60 bosons on Haldane's sphere at 2l = 10 with Coulomb repulsion

N = 60 bosons share the 11 orbitals of one Landau level on a sphere, a finite shell with l = 5. That is the value 2l = (1/5) N − 2 of the Read–Rezayi ν = 5 state. With n_m the number of pairs of angular momentum 2l − m (m even), and Haldane's pseudopotentials V_m as coefficients,
H = 0.9674 n₀ + 0.3812 n₂ + 0.2936 n₄ + 0.2576 n₆ + 0.2406 n₈ + 0.2343 n₁₀.
These are the rounded values for 1/r (in units of e²/εℓ) in the n = 0 Landau level, with r the chord in magnetic lengths ℓ and radius √5. There is no neutralizing background. Bound the ground-state energy E.

Bounds are rounded outwards (lower ones down, upper ones up), and the certificate's constant down. Gaps come from the printed numbers.

The 6 numbers n_m ≥ 0 sum to 1770. Spread evenly over the pair states they give 921.70, the mean energy of all 4.0×10¹¹ states. The occupations 10 0 0 0 30 0 0 0 0 20 0 of the L_z orbitals give E ≤ 798.97. An unrestricted condensate (60 ms) gives E ≤ 804.72. Gaps to the best upper bound are given as shares of the 122.73 gained below that mean.

Minimizing ⟨H⟩ over mean n_m, under conditions that every state obeys, bounds E from below. The rank-k density multipole has the square G_k = 60 + 2 Σ R_k(m) n_m ≥ 0, where the 6j symbol in R_k(m) = 11(−1)^m{5 5 10−m; 5 5 k} makes it a polynomial in x = (10 − m)(11 − m)/60 − 1: R₁ = x, R₂ = (60 x² + x − 20)/39.
With G₁ alone, the minimum 607.44 has n₂ = 1002 and n₄ = 768, where R₁ ≈ 0.200, −0.300 and G₁ = 0. Dually, with rounded multipliers, every V_m ≥ 0.3461 + 0.1752 R₁, and Σ R_k n_m ≥ −30, so E ≥ 1770·0.3461 − 30·0.1752 ≥ 607.34.
With G₁ and G₂ alone, the minimum 712.26 has n₀ ≈ 166.22, n₂ ≈ 1196.05 and n₁₀ ≈ 407.73, where R₂ ≈ 0.577, −0.446, 1.000 and G₁ = G₂ = 0. Dually, again with rounded multipliers, every V_m ≥ 0.4150 + 0.4656 R₁ + 0.2848 R₂, so E ≥ 1770·0.4150 − 30·0.7504 ≥ 712.03.
With G₁, …, G₃ alone, the minimum 778.49 has n₀ ≈ 317.19, n₂ ≈ 798.58, n₆ ≈ 577.58 and n₈ ≈ 76.65, where R₃ ≈ 0.330, −0.338, 0.295, −0.451 and G₁ = G₂ = G₃ = 0.
With G₁, …, G₄ alone, the minimum 780.01 has n₀ ≈ 321.26, n₂ ≈ 776.23, n₄ ≈ 39.95, n₆ ≈ 574.74 and n₁₀ = 636/11, where R₄ ≈ 0.154, 0.154, 0.154, −0.457, 1.000 and G₁ = G₂ = G₃ = G₄ = 0.
Each row gives the bound, and the multipole that its minimum violates most, both from unrounded n_m.
conditions | E ≥ | gap | worst multipole | time
G_k, k ≤ 1 | 607.44 | 156% | G₂ = −1421 | <1 ms
G_k, k ≤ 2 | 712.26 | 71% | G₃ = −1455 | <1 ms
G_k, k ≤ 3 | 778.49 | 17% | G₄ = −101 | <1 ms
G_k, k ≤ 4 | 780.01 | 15% | G₇ = −240 | <1 ms
G_k, k ≤ 5 | 780.01 | 15% | G₇ = −240 | <1 ms
G_k, k ≤ 6 | 780.01 | 15% | G₇ = −240 | <1 ms
G_k, k ≤ 8 | 780.23 | 15% | all ≥ 0 | <1 ms
Onsager's choice, subtracting the potential's own multipole expansion, gives 765.02 (gap 28%).

A rounded certificate for the full linear program subtracts
0.1922 G₁ + 0.1277 G₂ + 0.0612 G₃ + 0.0165 G₄ + 0.0009 G₇
from H, leaving the constant −23.910000 and pair energies ≥ 0.454285. So E ≥ 1770·0.454285 − 23.910000 ≥ 780.17. The best trial state's excess of 18.80 over that sits, by unrounded values, in G₁ (41%), G₂ (31%), G₃ (18%) and G₄ (9%), with the other 1% in smaller terms. The unrounded certificate, which isn't printed, proves the stronger 780.23.

In all, 780.23 ≤ E ≤ 798.97, with the lower bound from the unrounded certificate.

The mean n_m at each optimum, and the structure factor from all the unrounded n_m (uncertified):
m | x | spread evenly | linear program | best trial
0 | 0.83 | 563.18 | 321.92 | 355.82
2 | 0.20 | 455.91 | 770.01 | 705.33
4 | −0.30 | 348.64 | 65.78 | 156.58
6 | −0.67 | 241.36 | 513.94 | 413.29
8 | −0.90 | 134.09 | 84.44 | 138.99
10 | −1.00 | 26.82 | 13.91 | 0
G_k/60 for k = 1, …, 10, linear program: 0, 0, 0, 0, 15.98, 11.93, 0, 4.84, 9.25, 5.78.
Best trial: 0.67, 0.77, 0.90, 1.66, 13.84, 9.23, 3.53, 4.00, 8.74, 5.89.

Adding ⟨H⟩ ≤ 798.97 and extremizing each quantity proves that every ground state has 321.91 ≤ ⟨n₀⟩ ≤ 370.92, 508.53 ≤ ⟨n₂⟩ ≤ 790.07, ⟨G₅⟩ ≤ 1009.84 and G₁ ≤ 97.6. As L(L + 1) = 30 G₁, its angular momentum is L ≤ 53, out of a possible 300.